Bounds on ground-state correlations in the Hubbard model on the square lattice with flux π at n = 1

Spin-½ electrons move on an infinite two-dimensional lattice with sites A and B in each cell. Each cell's bonds, with the far end's cell offset in brackets, are of two types:
  α: A–B, B–A(1,0), with t = 1
  β: A–A(0,1), with t = 1; B–B(0,1), with t = −1
Each site has four bonds.

  H = −Σ_bonds t T_ij + Σ_sites (U/2) q_i²,

with T_ij = Σ_σ (c†_iσ c_jσ + h.c.) and q_i = n_i − 1. Here U = 2. There is n = 1 electron per site, and e is the ground-state energy per site. What can be proved about ⟨q(A00)²⟩ and ⟨T(A00,A01)⟩ and about other local means, in any ground state averaged over the translations and point symmetries of H? Sites are named by position, so B10 is site B of cell (1,0).

Bounds and proved ranges are rounded outwards (lower ends down, upper ends up). Percentages and ratios come from the printed numbers.

Averaging also over spin rotations and the particle–hole symmetry changes none of the means bounded here. The state's expectation values (moments) have the given density, and obey four more kinds of constraint. Minimizing and maximizing a mean over all symmetric moments that do so is a semidefinite program, whose dual certifies the range. Symmetries may change signs of c, so within a type a hopping on a bond of opposite t counts with a minus sign.

Positivity: ⟨O†O⟩ ≥ 0 for every O on one bond, and for all linear combinations of the following. Operators are taken from windows: those of radius 0 to 3, counted in bonds, around the sites A00 A01 hold 2, 8, 18 and 32 sites. The largest supplies c_i; b_i. That of radius 1 supplies S_i; {n_i, n_i²}; c_i c_i; c†_i c_j; c_i c_j; q_i c_j; S_i c_j; c†_i c_j c_j; S_i S_j; S_i c_l. Here a pair i, j is a bond; l is two bonds from i; b_iσ = (2n_i,−σ − 1)c_iσ; S is the spin. Adjoints and all spin components are included. Positivity is also imposed for all O on the sites A00 B00 A01 B01. These involve 777 moments and give e ≥ −1.4817.

Energy: a ground state lies below every trial state. Uncorrelated sites, filled at random so as to minimize just the on-site terms, have energy 0. A Hartree–Fock state with no appreciable local spins and about equal densities on all sites gives e ≤ −1.4160. Separate strips holding 7/8 of the bonds, in matrix-product states of bond dimension 50, give e ≤ −1.2616. So the moments' energy is held below −1.4160.

Stationarity: ⟨[H, O]⟩ = 0 for every number-conserving O. A search among O of low degree gave 18 independent equations with no new moments, raising the bound to −1.4804. Examples follow. We write P_ij = c†_i↑ c†_i↓ c_j↓ c_j↑ + h.c., X_ij = Σ_σ (c†_iσ c_jσ + h.c.)(n_i,−σ − ½), Y_ij = Σ_σ (c†_iσ c_jσ + h.c.)(n_i,−σ − n_j,−σ)², S_ij = ½ c†_i σ c_j + h.c. (σ being the Pauli matrices) and R_kij = c†_k↑ c†_k↓ (c_i↓ c_j↑ + c_j↓ c_i↑) + h.c.
O = Σ_σ (n_i,−σ − ½) c†_iσ c_jσ − h.c., with i = B00, j = A00, gives after merging equivalent terms
  −1 + 2⟨q(A00)²⟩ − ⟨q(A00) q(B00)⟩ + 4⟨S(A00)·S(B00)⟩ + 2⟨P(A00,B00)⟩ + ⟨Y(A00,B00)⟩ − 2⟨X(A00,B01)⟩ + ⟨X(A00,A10)⟩ + ⟨q(B00) T(A00,B01)⟩ − 4⟨S(B00)·S(A00,B01)⟩ − 2⟨R(B00,A00,B01)⟩ − 0.5⟨q(B00) T(A00,A10)⟩ + 2⟨S(B00)·S(A00,A10)⟩ + ⟨R(B00,A00,A10)⟩ = 0.
Without stationarity, the moments found at the lowest and highest ⟨q(A00)²⟩ make it −0.75 and 0.74.
O = Σ_σ (n_i,−σ − ½) c†_iσ c_jσ − h.c., with i = A02, j = A01, gives after merging equivalent terms
  −1 + 2⟨q(A01)²⟩ − ⟨q(A01) q(A02)⟩ + 4⟨S(A01)·S(A02)⟩ + 2⟨P(A01,A02)⟩ + ⟨Y(A01,A02)⟩ + 2⟨X(A01,B02)⟩ + ⟨X(A00,A02)⟩ − ⟨q(A02) T(A01,B02)⟩ + 4⟨S(A02)·S(A01,B02)⟩ + 2⟨R(A02,A01,B02)⟩ − 0.5⟨q(A02) T(A01,A03)⟩ + 2⟨S(A02)·S(A01,A03)⟩ + ⟨R(A02,A01,A03)⟩ = 0.
Without stationarity, the moments found at the lowest and highest ⟨q(A00)²⟩ make it −0.73 and 0.72.

Stability: the state is a ground state of H − μN for some chemical potential μ, so ⟨O†[H − μN, O]⟩ ≥ 0. This is imposed for linear combinations of one-site operators from the window of radius 1. Particle–hole symmetry allows μ = 0, so they may add or remove particles. For Hermitian O it is the sum rule ⟨[O, [H, O]]⟩ ≥ 0:
  O = q(A00) gives 2⟨T(A00,B00)⟩ + 2⟨T(A00,A01)⟩ ≥ 0.

The table has the proved ranges as constraints are added, and then as some are weakened again.
constraints | ⟨q(A00)²⟩ | ⟨T(A00,A01)⟩ | seconds
single bonds and energy | 0.034 to 0.908 | −0.146 to 2.000 | <0.1
positivity and energy | 0.290 to 0.515 | 0.684 to 1.126 | 7
+ stationarity | 0.363 to 0.464 | 0.820 to 1.002 | 7
+ stability | 0.363 to 0.462 | 0.820 to 0.999 | 7
no energy ceiling | 0.314 to 0.463 | 0.720 to 0.999 | 6
no energy ceiling and no stability | 0.000 to 1.000 | −1.027 to 1.027 | 4
For ⟨q(A00)²⟩, stationarity narrows the range by 55%, and stability then narrows it by 2.0%. With no ceiling it is 1.5 times as wide, and there stability cuts 85% of the range. For ⟨T(A00,A01)⟩, stationarity narrows the range by 59%, and stability then narrows it by 1.6%. With no ceiling it is 1.6 times as wide, and there stability cuts 86% of the range.

With all constraints, the proved ranges are these, beside uncertified values.
mean | bonds apart | proved range | best trial state
⟨q(A00)²⟩ | 0 | 0.363 to 0.462 | 0.500
⟨T(A00,A01)⟩ | 1 | 0.820 to 0.999 | 0.958
⟨T(A00,B00)⟩ | 1 | 0.819 to 0.999 | 0.958
⟨S(A00)·S(B00)⟩ | 1 | −0.207 to −0.030 | −0.086
⟨S(A00)·S(A01)⟩ | 1 | −0.200 to −0.038 | −0.086
⟨S(A00)·S(A02)⟩ | 2 | −0.148 to 0.101 | 0.000
⟨S(A00)·S(B01)⟩ | 2 | −0.096 to 0.081 | 0.000
⟨S(B00)·S(B10)⟩ | 2 | −0.159 to 0.103 | 0.000
⟨q(A00) q(B00)⟩ | 1 | −0.200 to 0.015 | −0.115
⟨q(A00) q(A01)⟩ | 1 | −0.188 to 0.003 | −0.115
⟨q(A00) q(B01)⟩ | 2 | −0.140 to 0.135 | 0.000
⟨q(B00) q(B10)⟩ | 2 | −0.289 to 0.285 | 0.000
⟨q(A00) q(A02)⟩ | 2 | −0.164 to 0.160 | 0.000
⟨P(A00,A01)⟩ | 1 | 0.013 to 0.163 | 0.115
⟨P(A00,B00)⟩ | 1 | 0.004 to 0.175 | 0.115

The sign of the spin correlation is antiferromagnetic for ⟨S(A00)·S(B00)⟩ and ⟨S(A00)·S(A01)⟩, and left open for ⟨S(A00)·S(A02)⟩, ⟨S(A00)·S(B01)⟩ and ⟨S(B00)·S(B10)⟩. The best trial state, which need not be stationary or stable, lies outside the range for ⟨q(A00)²⟩. The energy itself is known to 4.5% of the 1.4160 gained over the uncorrelated sites: −1.4804 ≤ e ≤ −1.4160.